Ranking seven arrangements of BLiH⁷⁺ at R = 0.8 bohr

Two electrons (three for doublets and quartets) move in the continuum around fixed charges Z = 5, 3 and 1. In atomic units Ĥ is the sum of h = −∇²/2 − ΣZ/r for each electron and the Coulomb energies among the electrons and among the centres. With R = 0.8, the shapes are:
(a) B, H and Li lie on a line in that order, with spacings R and 3R/2 (C∞v)
(b) B, Li and H lie on a line in that order, with spacings R and 3R/2 (C∞v)
(c) H, Li and B lie on a line in that order, with spacings R and 2R (C∞v)
(d) H, B and Li lie on a line in that order, with spacings R and 2R (C∞v)
(e) Li, H and B lie on a line in that order, with spacings R and 2R (C∞v)
(f) Li, B and H lie on a line in that order, with spacings R and 2R (C∞v)
(g) B, H and Li lie on a line in that order, with spacings R and 2R (C∞v)
How are their lowest singlets, triplets, doublets and quartets ordered?

Bounds are rounded outwards (lower ones down, upper ones up). Widths come from the printed bounds.

Each shape's own Coulomb energy, and certified bounds on its lowest one-electron levels, are:

shape | centres' energy | lower bounds on the levels of h
(a) | 5/0.8 + 3/1.2 + 15/2 = 16.25 | 1σ −15.278, 2σ −8.050, 3σ −6.660
(b) | 15/0.8 + 3/1.2 + 5/2 = 23.75 | 1σ −16.896, 2σ −10.725, 1π −6.743
(c) | 3/0.8 + 15/1.6 + 5/2.4 ≈ 15.208 | 1σ −14.801, 2σ −8.881, 3σ −5.799
(d) | 5/0.8 + 15/1.6 + 3/2.4 = 16.875 | 1σ −15.630, 2σ −8.189, 3σ −6.238
(e) | 3/0.8 + 5/1.6 + 15/2.4 = 13.125 | 1σ −14.380, 2σ −7.965, 3σ −5.815
(f) | 15/0.8 + 5/1.6 + 3/2.4 = 23.125 | 1σ −16.988, 2σ −10.393, 1π −6.723
(g) | 5/0.8 + 3/1.6 + 15/2.4 = 14.375 | 1σ −15.025, 2σ −7.309, 3σ −6.440

The electrons' repulsion is positive, so filling those levels gives a lower bound, called bare. Bazley's bound restores part of the repulsion, by the Cauchy–Schwarz inequality 1/r₁₂ ≥ (Q r₁₂ Q)⁻¹ on a set Q of orbital pairs. Correlated Gaussians give the upper bound. If that lies below Bazley's bound ρ on the next level of the same symmetry (or a later one, if several are treated together), their residual, weighted by the inverse kinetic energy, gives a third lower bound (Temple and Lehmann). The lowest singlet has no node and so is totally symmetric, while for other spins the lower bounds are taken over every symmetry and Gaussians are tried in the likeliest. The leading configurations' weights are uncertified. Energies below include the centres' own, unrounded. Each enclosure's width is divided by the difference between the table's highest and lowest upper bounds, and braces group overlapping enclosures.

singlet | lowest found | bare | Bazley | best enclosure | width
(a) | ¹Σ⁺ (1σ)² 98% | −14.306 | −11.610 | [−11.3344211, −11.3343750] | 0.00084%
(b) | ¹Σ⁺ (1σ)² 98% | −10.042 | −7.445 | [−7.1796570, −7.1796298] | 0.00049%
(c) | ¹Σ⁺ (1σ)² 98% | −14.394 | −11.734 | [−11.4274382, −11.4273952] | 0.00078%
(d) | ¹Σ⁺ (1σ)² 99% | −14.385 | −11.701 | [−11.4095053, −11.4094387] | 0.0012%
(e) | ¹Σ⁺ (1σ)² 99% | −15.635 | −12.971 | [−12.6649390, −12.6649141] | 0.00045%
(f) | ¹Σ⁺ (1σ)² 98% | −10.851 | −8.225 | [−7.9641477, −7.9641308] | 0.00031%
(g) | ¹Σ⁺ (1σ)² 98% | −15.675 | −12.994 | [−12.6970039, −12.6969745] | 0.00053%

So (g) < (e) < (c) < (d) < (a) < (f) < (b), with (g) the lowest of these by at least 0.0320355. Of 21 comparisons with the upper bounds, the bare bounds settle 10, Bazley's 17 and the best 21. Without the centres' energy the order is (f) < (b) < (d) < (a) < (g) < (c) < (e).

triplet | lowest found | bare | Bazley | best enclosure | width
(a) | ³Σ⁺ 1σ 2σ 98% | −7.078 | −6.493 | [−6.477518, −6.477365] | 0.0025%
(b) | ³Σ⁺ 1σ 2σ over 99% | −3.871 | −2.657 | [−2.6311444, −2.6310686] | 0.0012%
(c) | ³Σ⁺ 1σ 2σ over 99% | −8.474 | −7.830 | [−7.8237158, −7.8236427] | 0.0012%
(d) | ³Σ⁺ 1σ 2σ over 99% | −6.944 | −6.259 | [−6.252398, −6.252267] | 0.0021%
(e) | ³Σ⁺ 1σ 2σ over 99% | −9.220 | −8.773 | [−8.7671927, −8.7671265] | 0.0011%
(f) | ³Σ⁺ 1σ 2σ over 99% | −4.256 | −3.024 | [−3.0005486, −3.0004770] | 0.0012%
(g) | ³Σ⁺ 1σ 2σ 98% | −7.959 | −7.502 | [−7.482561, −7.482415] | 0.0024%

So (e) < (c) < (g) < (a) < (d) < (f) < (b), with (e) the lowest of these by at least 0.9434107. Of 21 comparisons with the upper bounds, the bare bounds settle 18, Bazley's 21 and the best 21. Without the centres' energy the order is (b) < (f) < (d) < (c) < (a) < (e) < (g).

doublet | lowest found | bare | Bazley | best enclosure | width
(a) | ²Σ⁺ | −22.356 | −18.518 | [−18.23635, −18.23101] | 0.12%
(b) | ²Σ⁺ | −20.767 | −15.610 | [−15.27237, −15.26370] | 0.19%
(e) | ²Σ⁺ | −23.600 | −20.046 | [−19.73676, −19.73487] | 0.042%
(f) | ²Σ⁺ | −21.244 | −16.034 | [−15.70791, −15.69914] | 0.20%

No doublet was sought for (c), (d) or (g). For the others (e) < (a) < (f) < (b), with (e) the lowest of these by at least 1.49852. Of 6 comparisons with the upper bounds, the bare bounds settle 0, Bazley's 6 and the best 6. Without the centres' energy the order is (b) < (f) < (a) < (e).

quartet | lowest found | bare | Bazley | best enclosure | width
(a) | ⁴Σ⁺ | −13.738 | −11.374 | [−11.3683, −11.3330] | 0.60%
(b) | ⁴Π | −10.614 | −7.230 | [−7.1963, −7.1618] | 0.59%
(e) | ⁴Σ⁺ | −15.035 | −13.032 | [−13.032, −13.0022] | 0.51%
(f) | ⁴Π | −10.979 | −7.569 | [−7.5299, −7.5028] | 0.46%

No quartet was sought for (c), (d) or (g). For the others (e) < (a) < (f) < (b), with (e) the lowest of these by at least 1.6339. Of 6 comparisons with the upper bounds, the bare bounds settle 4, Bazley's 6 and the best 6. Without the centres' energy the order is (b) < (f) < (a) < (e).